Temple and Lehmann bounds for the exponential-cosine screened Coulomb potential in the s wave

In the continuum in three dimensions, H = −½∇² + V(r) in atomic units, with V(r) = −e^(−0.1r) cos(0.1r)/r. Bound the lowest level E with ℓ = 0, using N-term polynomials in r times r e^(−r) or in r² times r e^(−0.3r²) as reduced radial functions. Errors are relative to the binding energy.

Bounds are rounded outwards (lower ones down, upper ones up), and Temple's parameter ρ is rounded down. Errors and the gap come from the printed numbers.

Temple's bound, E ≥ ⟨H⟩ − σ²/(ρ − ⟨H⟩) with σ² = ⟨H²⟩ − ⟨H⟩², follows from (H − E)(H − ρ) ≥ 0. It needs a ρ above ⟨H⟩ and no higher than the rest of this sector's spectrum. Interval arithmetic shows V ≥ −1/r. That Coulomb potential, a constant plus ½[−b/r] with b = 2, adds ½[−b²/(2n + 2)²] to that constant for n nodes. It therefore has its second level at ½[−(2/4)²] ≈ −0.1250, so take ρ = −0.125. For reference, node counting gives −0.400884775 < E < −0.400884774. The tables give the N-term Ritz upper bound, that state's variance and Temple bound, and Lehmann's lower bound. Brackets give errors from the middle of the node count's interval.

For u = r e^(−r), Hu/u = 1/r − 0.5 − cos(0.1r)e^(−0.1r)/r. ⟨1/r⟩ = 1 and ⟨cos(0.1r)e^(−0.1r)/r⟩ = 44000/48841 ≈ 0.9008824553, so ⟨H⟩ ≈ −0.4008824553. The square is 1/r² − 1/r + 0.25 − 2 cos(0.1r)e^(−0.1r)/r² + cos(0.1r)e^(−0.1r)/r + cos²(0.1r)e^(−0.2r)/r², so ⟨H²⟩ ≈ 2.0000000000 − 1.0000000000 + 0.2500000000 − 3.8009049774 + 0.9008824553 + 1.8107302534 ≈ 0.1607077313 and σ² ≈ 9.883×10⁻⁷. Temple subtracts (9.883×10⁻⁷)/0.2759 ≈ 3.582×10⁻⁶.
With u normalized and ru added, the matrices of 1, H and H² are S ≈ [[1, 1.5], [1.5, 3]], H ≈ [[−0.400882, −0.602151], [−0.602151, −0.706292]] and G ≈ [[0.160708, 0.241297], [0.241297, 1.08252]]. From the unrounded entries, Ritz's equation is λ² + 0.136647642λ − 0.105928014 ≈ 0. Lehmann's bound, the best Temple bound in the span, is the root below ρ of det(G − ρH − λ(H − ρS)), here λ² − 2.15108304λ − 1.02304828 ≈ 0.
N | Ritz | its σ² | its Temple bound | Lehmann
1 | −0.40088245 (0.00058%) | 9.88×10⁻⁷ | −0.4008861 (0.00033%) | −0.4008861 (0.00033%)
2 | −0.40088382 (0.00024%) | 2.32×10⁻⁶ | −0.4008923 (0.0019%) | −0.4008859 (0.00028%)
3 | −0.400884743 (7.9×10⁻⁶%) | 2.26×10⁻⁷ | −0.40088557 (0.00020%) | −0.40088489 (0.000029%)
At N = 3, the Ritz state's innermost 1% of probability carries 80% of σ², and its outermost 1% carries 3%. The node count's ρ = −0.035 would take Lehmann's bound to −0.400884811 (9.1×10⁻⁶%).

For u = r e^(−0.3r²), Hu/u = 0.9 − 0.18r² − cos(0.1r)e^(−0.1r)/r. ⟨r²⟩ = 5/2 = 2.5 and ⟨cos(0.1r)e^(−0.1r)/r⟩ ≈ 0.774795, so ⟨H⟩ ≈ −0.324795. The square is 0.81 − 0.324r² + 0.0324r⁴ − 1.8 cos(0.1r)e^(−0.1r)/r + 0.36r cos(0.1r)e^(−0.1r) + cos²(0.1r)e^(−0.2r)/r², so ⟨H²⟩ ≈ 0.8100 − 0.8100 + 0.3375 − 1.3946 + 0.4355 + 1.0359 ≈ 0.4143 and σ² ≈ 0.3088. Temple subtracts 0.3088/0.1998 ≈ 1.546.
Adding r²u gives S ≈ [[1, 2.5], [2.5, 10.4167]], H ≈ [[−0.324795, −0.834819], [−0.834819, −0.394312]] and G ≈ [[0.414338, 0.529077], [0.529077, 2.92468]]. From the unrounded entries, Ritz's equation is λ² − 0.0951613λ − 0.136525 ≈ 0. Lehmann's is λ² + 0.458984λ − 1.96892 ≈ 0.
N | Ritz | its σ² | its Temple bound | Lehmann
1 | −0.324 (19%) | 0.309 | −1.88 (369%) | −1.88 (369%)
2 | −0.324 (19%) | 0.301 | −1.84 (359%) | −1.66 (314%)
3 | −0.369 (8.0%) | 0.282 | −1.53 (282%) | −1.181 (195%)
4 | −0.370 (7.7%) | 0.293 | −1.57 (292%) | −1.150 (187%)
6 | −0.382 (4.7%) | 0.2895 | −1.51 (277%) | −1.012 (152%)
8 | −0.388 (3.2%) | 0.284 | −1.47 (267%) | −0.949 (137%)
At N = 8 (1.4 s), the Ritz state's innermost 1% of probability carries 82% of σ², and its outermost 1% carries 1%.

With ρ = −0.125, the tables give at best −0.40088489 ≤ E ≤ −0.400884743, a gap of 0.000037%.